Quantum Max Cut on a closed ladder of 3 rungs with crossed diagonals

On 6 qubits, hᵢⱼ = (1 − SWAPᵢⱼ)/2 projects on a singlet. Bound the top eigenvalue λ of Σ hᵢⱼ over the 15 edges 1–2, 1–3, 1–4, 1–5, 1–6, 2–3, 2–4, 2–5, 2–6, 3–4, 3–5, 3–6, 4–5, 4–6, 5–6.

Bounds are rounded outwards (lower ones down, upper ones up). Percentages come from the printed bounds.

Any state's score bounds λ from below. A maximum cut, {1,5,6} | {2,3,4}, misses 1–5, 1–6, 2–3, 2–4, 3–4, 5–6, and scores 9/2 as a product state. Singlets on the matching 1–6, 2–5, 3–4 leave 1/4 on the other edges, and score 3 + 12/4 = 6.

From above, a star of d edges has Σh ≤ (d+1)/2, so the positive parts of 2⟨h⟩ − 1 form a fractional matching. Its dual, yᵢ + yⱼ ≥ 1 with y = 1/2 on every vertex, gives λ ≤ (15 + 3)/2 = 9.

Squares of Hermitian operators are nonnegative, and expand by h² = h and {hᵢⱼ, hᵢₖ} = (hᵢⱼ + hᵢₖ − hⱼₖ)/2. Images are under the 720 symmetries generated by (5 6), (4 5), (3 4), (1 2) and (2 3).
  (2 − (h₁₂ + h₁₃ + h₁₄ + h₁₅ + h₁₆))² = 4 − (h₁₂ + h₁₃ + h₁₄ + h₁₅ + h₁₆) − 0.5(h₂₃ + h₂₄ + h₂₅ + h₂₆ + h₃₄ + h₃₅ + h₃₆ + h₄₅ + h₄₆ + h₅₆), weight 1, 6 images
The weighted sum is ≥ 0, with constant 6×4 = 24. Each coefficient of −h should reach 4:
  15 edges like 1–2: 2×1 + 4×0.5 = 4
So λ ≤ 24/4 = 6.

The matching state attains this, so λ = 6 exactly, and the stars are 50% off. At level k of a hierarchy, a semidefinite program finds the best sum of squares of degree-k polynomials in Paulis or swaps:
  Pauli level 1 (1 moment): λ ≤ 6.00001, <0.001% off
  swap level 1 (2 moments): λ ≤ 6.00001, <0.001% off

Total spin 3 scores 0. For each lower total spin S, the top eigenvalue, and its bound from swap level 1 with ⟨hS²⟩ = S(S+1)⟨h⟩ imposed:
  S = 2, irrep [5,1], dimension 6 − 1 = 5: 3; bound 3.001
  S = 1, irrep [4,2], dimension 15 − 6 = 9: 5; bound 5.001
  S = 0, irrep [3,3], dimension 20 − 15 = 5: 6; bound 6.001
Only S = 0 has a bound reaching λ.